How much frustration a ferromagnet on the square-hexagon-dodecagon lattice with the diameters of its hexagons survives, J = (−1, −0.25, −1, J₄)

Spins 1/2 sit on the infinite square-hexagon-dodecagon lattice with the diameters of its hexagons. Its 2D cell has twelve sites (A1 to A12), and A8(0,1) is A8 shifted by (0,1) cells. Each cell's 24 bonds form four symmetry classes:
class 1, J₁ = −1: A1–A12, A2–A7, A3–A11, A4–A5, A6–A10, A8–A9 (making dimers)
class 2, J₂ = −0.25: A1–A8(0,1), A2–A4, A3–A6(1,0), A5–A7, A9–A12(0,−1), A10–A11(−1,0) (making dimers)
class 3, J₃ = −1: A1–A2, A3–A7, A4–A10, A5–A9, A6–A8, A11–A12 (making dimers)
class 4, J₄ > 0: A1–A3, A2–A11, A4–A8, A5–A6, A7–A12, A9–A10 (diameters, making dimers)
H = Σ J Sᵢ·Sⱼ counts each bond once, with ħ = 1. Bound J₄*, the largest J₄ at which the fully polarized state is a ground state.

Bounds are rounded outwards (lower ones down, upper ones up), and a tiny safety margin can shift even round values. Gaps and percentages come from the printed bounds.

Let p₁, p₂, p₃, p₄ average the singlet projector Π = 1/4 − S·S by class. A cell's energy exceeds the polarized state's by 6p₁ + 1.5 p₂ + 6p₃ − 6J₄p₄. Three spins obey aΠ₁₂ + bΠ₂₃ ≥ Π₁₃/(1/a + 1/b) for a, b > 0, like conductances in series. The path A1–A12–A11–A3 spans a class-4 bond. Sharing each ferromagnetic coupling among that path's symmetry copies gives 1/2 to each of its two class-1 bonds and 1 to its one class-3 bond. So J₄* ≥ 1/(2 × 2 + 1) = 1/5.

To test magnons of long wavelength, tilt the spins by small angles proportional to u = 0, 0, 2, 0, 1, −1, 1, 0, 1, −1, 2, 1 on A1, A2, A3, A4, A5, A6, A7, A8, A9, A10, A11, A12, growing by 3 and 0 per cell along the axes. A bond's Π is then proportional to (Δu)², and by class Σ(Δu)² is 4 × 1² = 4, 0, 4 × 1² = 4 and 4 × 2² = 16. So J₄* ≤ (4 + 4)/16 = 1/2 = 0.5.

Each of these optimized states lies below the polarized one for J₄ over its entry, by interval arithmetic.
state | J₄* ≤
two magnons over 3000 nearby relative positions, with Bloch phases (0°, 180°) per cell | 0.472
three magnons over 9000 nearby relative positions, with Bloch phases (0°, 0°) per cell | 0.380
four magnons over 12000 nearby relative positions, with Bloch phases (180°, 0°) per cell | 0.389
one 12-site cluster, repeated by (1,0) (0,1), with p₄ = 0.89 | 0.335
one 12-site cluster joined by two 4-site gates, repeated by (1,0) (0,1), with p₄ = 0.89 | 0.335

Spread the coefficients of 6p₁ + 1.5 p₂ + 6p₃ − 6J₄p₄ over a cluster to make an operator W, perhaps with added terms whose weights cancel over equivalent places. If W ≥ 0, then summing its symmetry copies shows that no state lies below the polarized one, so J₄* ≥ J₄. Here are six of 50 clusters tried with tuned weights, each the best trade-off of bound and simplicity in its size range, except II, picked as a weaker contrast:
I, A1 with its four neighbours and two further sites: A1, A12, A2, A8(0,1), A3, A11, A7
II, a square with four of its eight neighbours: A1, A12, A9(0,1), A8(0,1), A2, A11, A5(0,1), A6(0,1)
III, A1 with its four neighbours and four further sites: A1, A12, A2, A8(0,1), A3, A11, A7, A9(0,1), A4
IV, a square with four of its six neighbours and two further sites: A1, A2, A7, A3, A11, A12, A6(1,0), A8(0,1), A9(0,1), A10(1,0)
V, A1 with its four neighbours and eight further sites: A1, A12, A2, A8(0,1), A3, A11, A7, A9(0,1), A6(0,1), A4, A4(0,1), A5(0,1), A10(0,1)
VI, a class-2 bond with its six neighbours and six further sites: A1, A8(0,1), A12, A9(0,1), A2, A6(0,1), A3, A4(0,1), A11, A5(0,1), A7, A10(0,1), A4, A3(−1,1)
The table has the best J₄ at which a search by Newton's method certified each, to 0.001, with the number of free weights in brackets.
cluster | sites | equal weights | tuned weights | added pair terms | added four-site terms | gap relative to 0.335 | seconds
I | 7 | 0.290 | 0.297 (6) | 0.298 (11) | 0.304 (44) | 9.3% | 0.5
II | 8 | 0.199 | none free | none free | none free | 41% | 0.4
III | 9 | 0.271 | 0.307 (9) | 0.308 (24) | not run | 8.1% | 1
IV | 10 | 0.247 | 0.308 (5) | 0.308 (12) | not run | 8.1% | 1
V | 13 | 0.306 | 0.310 (17) | 0.310 (56) | not run | 7.5% | 56
VI | 14 | 0.309 | 0.311 (8) | 0.311 (26) | not run | 7.2% | 33

At J₄ = 0.31, number the sites of VI from 1 to 14 and share out these weights evenly:
Π, class 1, total 6: 2.2 over 1–3, 2–4; 1.9 over 5–11, 6–12; 1.9 over 7–9, 8–10
Π, class 2, total 1.5: 0.6 over 1–2; 0.6 over 3–4; 0.3 over 5–13, 6–14
Π, class 3, total 6: 2.1 over 1–5, 2–6; 2 over 3–9, 4–10; 1.9 over 7–11, 8–12
Π, class 4, total −1.86: −0.76 over 1–7, 2–8; −0.7 over 3–11, 4–12; −0.4 over 5–9, 6–10
Interval Cholesky factorization proves W ≥ 0.0047 outside the polarized multiplet, where it vanishes, so J₄* ≥ 0.31. The table's 0.311 comes from a separate certificate at that J₄, with the weights tuned to seven decimals.

The best lower bound is the table's entry for VI with tuned weights, whose certificate isn't printed. So 0.311 ≤ J₄* ≤ 0.335. Cluster VI closes 82% of the distance from 0.2 to 0.335. The softest single magnon found would put the threshold at 0.500, which the state of one 12-site cluster proves too high by at least 0.165.